Weighted clusters for a Kitaev–Heisenberg–Γ-type model on a bond-depleted checkerboard lattice, K = (−1, −1), J = 0.5, Γ = 0.2

Spins 1/2 with Pauli matrices σ = (X, Y, Z) sit on an infinite checkerboard lattice with 1/2 of its bonds removed. Its 2D cell has six sites (A1 to A6), and A5(−1,0) is A5 shifted by (−1,0) cells. Each cell's nine bonds form two symmetry classes:
class 1, K₁ = −1: x-bond A1–A6; y-bond A2–A3; z-bond A4–A5 (making dimers)
class 2, K₂ = −1: x-bonds A2–A4, A3–A5(−1,0); y-bonds A1–A4(−1,−1), A5–A6(0,1); z-bonds A1–A2, A3–A6(1,0) (making chains)
H = Σ K σᵞᵢσᵞⱼ + J Σ σᵢ·σⱼ + Γ Σ (σᵅᵢσᵝⱼ + σᵝᵢσᵅⱼ) counts each bond once, with J = 0.5 and Γ = 0.2. Here γ is the bond's own axis, and α and β are the other two. Bound the ground-state energy per site, e.

Bounds are rounded outwards (lower ones down, upper ones up), and a tiny safety margin can shift even round values. Gaps and percentages come from the printed numbers.

Let k₁, k₂ be the means of ⟨σᵞσᵞ⟩ over each class, c₁, c₂ those of ⟨σ·σ⟩ over each class and g₁, g₂ those of ⟨σᵅσᵝ + σᵝσᵅ⟩ over each class. Then e = −0.5 k₁ − k₂ + 0.25 c₁ + 0.5 c₂ + 0.1 g₁ + 0.2 g₂. A symmetry that permutes the bonds' axes permutes X, Y and Z with them, by a rotation that includes time reversal if the permutation is odd. One bond is diagonal in Bell states, with levels −0.5, 1.5, −0.9, −0.1. Term by term, e ≥ −(3/2) × 0.9 = −1.3500.

Any state bounds e from above. These repeat a unit along the given cell vectors, perhaps with commuting or disjoint gates on top, so that interval arithmetic can evaluate them on the infinite lattice.
optimized unit | repeated by | e ≤
18 unentangled spins | (2,−1) (1,1) | −0.7290
18 spins with 27 commuting gates exp(−iθSᶻSᶻ), one a bond, in local axes | (2,−1) (1,1) | −0.7599
one 16-site and one 2-site cluster | (2,−1) (1,1) | −0.7639
one 16-site and one 2-site cluster joined by three 4-site and two 3-site gates | (2,−1) (1,1) | −0.7687

For Anderson's cluster bound, spread one cell's total couplings, −3 for k₁, −6 for k₂, 1.5 for c₁, 3 for c₂, 0.6 for g₁ and 1.2 for g₂, over the matching terms in a cluster, to make an operator W. Averaged over its symmetry copies, ⟨W⟩ = 6e in the ground state, so e ≥ λ/6 for its lowest eigenvalue λ. The weights can be tuned, and other terms added with weights that cancel over equivalent places, since neither changes that average. These are five of 38 clusters tried with tuned weights, each the best trade-off of bound and simplicity in its size range, except IV, picked as a weaker contrast:
I, A1 with its three neighbours and one further site: A1, A6, A2, A4(−1,−1), A4
II, A1 with its three neighbours and three further sites: A1, A6, A2, A4(−1,−1), A3(−1,0), A3, A4
III, A1 with its three neighbours and four further sites: A1, A6, A2, A4(−1,−1), A3(−1,0), A3, A5(0,−1), A4
IV, a class-1 bond with its four neighbours and two further sites: A1, A6, A2, A3(−1,0), A5(0,−1), A4(−1,−1), A3, A2(−1,0)
V, a class-1 bond with its four neighbours and four further sites: A1, A6, A2, A3(−1,0), A5(0,−1), A4(−1,−1), A4(0,−1), A5(−1,−1), A4, A5(−2,0)

The table has certified lower bounds on e, with the number of free weights in brackets. The gap is from a row's best bound to the best trial state's energy, relative to that energy's magnitude, 0.7687.
cluster | sites | bonds by class | equal weights | tuned weights | added pair terms | added four-site terms | gap | seconds
I | 5 | 1+3 | −0.9775 | −0.9468 (6) | −0.8539 (34) | none free | 11% | 0.5
II | 7 | 2+4 | −0.9366 | −0.8884 (12) | −0.8301 (86) | not run | 8.0% | 4
III | 8 | 2+5 | −0.9114 | −0.8731 (15) | −0.8240 (127) | not run | 7.2% | 7
IV | 8 | 3+4 | −0.9442 | −0.8846 (6) | −0.8303 (37) | not run | 8.0% | 1
V | 10 | 3+6 | −0.9438 | −0.8705 (9) | not run | not run | 13% | 2
On III, tuned weights close 27% of the gap from −0.9114 and added pair terms 34%.

Number the sites of V from 1 to 10. Each row's terms share its weight evenly.
for | terms | equal weight | mean in a ground state of that W | tuned weight
k₁ | 1–2 | −1 | 0.633 | −2.45
k₁ | 5–7, 6–8 | −2 | 0.824 | −0.55
k₂ | 1–3, 2–4 | −2 | 0.259 | −3.09
k₂ | 1–6, 2–5 | −2 | 0.239 | −2.49
k₂ | 3–9, 4–10 | −2 | 0.871 | −0.42
c₁ | 1–2 | 0.5 | 0.498 | 1.14
c₁ | 5–7, 6–8 | 1 | 0.694 | 0.36
c₂ | 1–3, 2–4 | 1 | −0.221 | 1.5
c₂ | 1–6, 2–5 | 1 | −0.281 | 1.2
c₂ | 3–9, 4–10 | 1 | 0.789 | 0.3
g₁ | 1–2 | 0.2 | −0.951 | 0.36
g₁ | 5–7, 6–8 | 0.4 | −1.578 | 0.24
g₂ | 1–3, 2–4 | 0.4 | −0.520 | 0.46
g₂ | 1–6, 2–5 | 0.4 | −0.535 | 0.53
g₂ | 3–9, 4–10 | 0.4 | −1.571 | 0.21
Equal weights let k₂ be 0.239 on 1–6 but 0.871 on the equivalent 3–9. Tuning gives these two terms the weights −1.2 and −0.21, and both means become 0.392 in a mixture of the tuned W's lowest states. With these rounded weights, interval Cholesky factorization proves W ≥ −5.2238, so e ≥ −0.8707. The table's −0.8705 comes from a separate certificate, with the weights tuned to seven decimals.

The best lower bound is the table's entry for III with added pair terms, whose certificate isn't printed. So −0.8240 ≤ e ≤ −0.7687, which is 0.0397 to 0.0950 below the unentangled state's −0.7290. Diagonalizing 12 sites with periods (2,0) (1,−1) gives an uncertified −0.7687.
uncertified mean | optimum of cluster III | best trial state | difference × coefficient in e
k₁ | 0.3771 | 0.3762 | 0.0005
k₂ | 0.4112 | 0.3178 | 0.0934
c₁ | −0.1309 | −0.0492 | 0.0204
c₂ | −0.0555 | −0.2584 | −0.1015
g₁ | −0.4656 | −0.5783 | −0.0113
g₂ | −0.5857 | −0.3179 | 0.0536
The last column adds up to 0.0551, which differs from cluster III's gap of 0.0553 owing to rounding.

Retuning cluster III, without added terms, at other values of Γ gives these bounds, beside some of its uncertified means:
Γ | e ≥ | g₁ | g₂
−0.4 | −1.1707 | 0.99 | 0.97
−0.2 | −0.8964 | 0.91 | 0.78
0 | −0.7501 | 0.00 | 0.00
0.4 | −1.1241 | −0.96 | −0.94
0.6 | −1.4198 | −1.04 | −1.00
1 | −2.0440 | −1.02 | −1.07
Used as a trial state at another Γ, the original ground state has energy e + (0.5 g₁ + g₂)(Γ − 0.2), which can't be below that row's bound. Since e ≤ −0.7687, Γ = 1 gives 0.5 g₁ + g₂ ≥ (−2.0440 + 0.7687)/0.8 ≥ −1.595 and Γ = 0 gives 0.5 g₁ + g₂ ≤ (−0.7501 + 0.7687)/(−0.2) ≤ −0.093.